Ground-state bootstrap of a double well coupled to three harmonic modes

On the whole of ℝ⁴, with ħ = 1, H = ½(p_x² + p_y² + p_z² + p_w²) + V and
  V = 0.5(x² − 2)² + 0.5(y − x)² + 2z² + 0.5x²z² + (w − x)².
Bound the ground energy E₀ on both sides.

Bounds, including derived ones, are rounded outwards (lower ones down, upper ones up). Widths, growth factors and percentages come from the printed numbers, and keep two significant digits.

Expanded, V = 0.5x⁴ + 0.5x²z² − 0.5x² − xy − 2xw + 0.5y² + 2z² + w² + 2. The ground state is invariant under z → −z and (x, y, w) → (−x, −y, −w). The partial derivatives of V are
  V_x = 2x³ + xz² − x − y − 2w
  V_y = −x + y
  V_z = x²z + 4z
  V_w = −2x + 2w
Stationarity, ⟨[H, O]⟩ = 0, gives
  O = xp_x: ⟨p_x²⟩ = 2⟨x⁴⟩ + ⟨x²z²⟩ − ⟨x²⟩ − ⟨xy⟩ − 2⟨xw⟩
  O = yp_y: ⟨p_y²⟩ = −⟨xy⟩ + ⟨y²⟩
  O = zp_z: ⟨p_z²⟩ = ⟨x²z²⟩ + 4⟨z²⟩
  O = wp_w: ⟨p_w²⟩ = −2⟨xw⟩ + 2⟨w²⟩
  O = xp_y − yp_x: −2⟨x³y⟩ − ⟨xyz²⟩ − ⟨x²⟩ + 2⟨xy⟩ + ⟨y²⟩ + 2⟨yw⟩ = 0
  O = xp_w − wp_x: −2⟨x³w⟩ − ⟨xz²w⟩ − 2⟨x²⟩ + 3⟨xw⟩ + ⟨yw⟩ + 2⟨w²⟩ = 0
So E₀ = ⟨ε⟩, with ε = 1.5x⁴ + 1.5x²z² − x² − 2xy − 4xw + y² + 4z² + 2w² + 2.

Every state has ⟨O†O⟩ ≥ 0, and the ground state also has ⟨O†[H, O]⟩ ≥ 0, as O cannot lower its energy. For O = ∂_x + W, with a polynomial W, these are ⟨P⟩ ≥ 0 and ⟨N⟩ ≥ 0, where
  P = xV_x + W² − W_x, N = ½V_xx − 2WV_x + 0.5|∇W|², and likewise in the other variables.

From below:
  O = ∂_x + 1.4x − 0.5y − 0.8w: P₁ = 2x⁴ + x²z² + 0.96x² − 2.4xy − 4.24xw + 0.25y² + 0.8yw + 0.64w² − 1.4
  O = ∂_y − 0.5x + 0.8y − 0.2w: P₂ = 0.25x² − 1.8xy + 0.2xw + 1.64y² − 0.32yw + 0.04w² − 0.8
  O = ∂_z + 2z: P₃ = x²z² + 8z² − 2
  O = ∂_w − 0.8x − 0.2y + 1.1w: P₄ = 0.64x² + 0.32xy − 3.76xw + 0.04y² − 0.44yw + 3.21w² − 1.1
  ε − 0.5P₁ − 0.5P₂ − 0.5P₃ − 0.5P₄ = 0.5x⁴ + 0.5x²z² − 1.925x² − 0.06xy − 0.1xw + 0.035y² − 0.02yw + 0.055w² + 4.65
This equals 2.57 + 0.5x²z² + Σ vᵀGv, where the positive pivots of G's Gaussian elimination show that it is a sum of squares:
  v = (x², 1), G = [0.5, −1.0095; −1.0095, 2.08], pivots ≈ 0.50, 0.042
  v = (w, y, x), G = [0.055, −0.01, −0.05; −0.01, 0.035, −0.03; −0.05, −0.03, 0.094], pivots ≈ 0.055, 0.033, 0.0025
Hence E₀ ≥ 2.57.

Give weight 1 to x and z and weight 2 to y, w and each momentum. Both conditions, for all O up to a total weight, and stationarity, for products of two such O, form a semidefinite program in the moments. Its least and greatest ⟨H⟩ bound E₀, and its duals are checked exactly. The width between the bounds is relative to the zero-point energy, E₀ − min V ≈ 3.81.

constraints | free moments | lower | upper | width | seconds
⟨V⟩ with position moments only | 10 | 0 | none | — | 0.05
weight 2, without ⟨O†[H, O]⟩ ≥ 0 | 9 | 2.67 | none | — | 0.06
weight 2 (12 operators) | 9 | 2.67 | 4.21 | 0.40 | 0.1
weight 3 (28 operators) | 36 | 3.66 | 4.17 | 0.13 | 0.2
weight 4 (72 operators) | 77 | 3.8067 | 3.840 | 0.0087 | 2
weight 5 (144 operators) | 226 | 3.808904 | 3.8152 | 0.0017 | 41

Trial states give E₀ ≤ 3.96 (Hartree product) and E₀ ≤ 3.808971 (26 oscillator states a variable). The bootstrap's upper bound passes the first at weight 4.

With constraints left out at weight 4, each bound's distance from the opposite end of the best interval, [3.808904, 3.808971], grows by the factor in brackets:

restriction | lower | upper
momenta appear in no product | 3.50 (×140) | 4.18 (×12)
no product of two momenta | 3.778 (×14) | 3.95 (×4.5)
⟨O†O⟩ only without momenta | 3.09 (×320) | 3.96 (×4.9)
no O of weight 4 acts on z | 3.8004 (×3.8) | 3.883 (×2.4)
no O of weight 4 acts on w | 3.791 (×7.9) | 3.890 (×2.6)

The same constraints bound other means. The further columns are uncertified.

mean of | certified at weight 4 | a loose optimum at weight 2, without ⟨O†[H, O]⟩ ≥ 0 | Hartree product state
x² | [1.32, 1.45] | 2.012 | 1.55
y² | [1.57, 1.77] | 2.16 | 1.87
z² | [0.2159, 0.2186] | 0.25 | 0.21
w² | [1.47, 1.64] | 2.09 | 1.72
xy | [1.12, 1.30] | 1.75 | 1.37
z²w² | [0.312, 0.345] | not fixed | 0.36
yw | [1.09, 1.27] | 1.70 | 1.37
x⁴ | [2.83, 3.18] | 4.048 | 3.37
p_x² | [1.16, 1.30] | 0.72 | 1.42

The loose optimum has ⟨x⁴⟩/⟨x²⟩² = 1.00, as if |x| took a single value, while the true ratio is in [1.34, 1.83]. A Gaussian with variances 0.17, 0.5, 0.21 and 0.35, centred at (−1.2, −1.2, 0, −1.2), gives E₀ ≤ 3.977, above the best upper bound by 4.4% of the zero-point energy. The harmonic approximation min V + ½Σω, with min V ≈ 0 and ω ≈ 0.92, 1.28, 2.45, 3.39, gives 4.02, which is provably too high.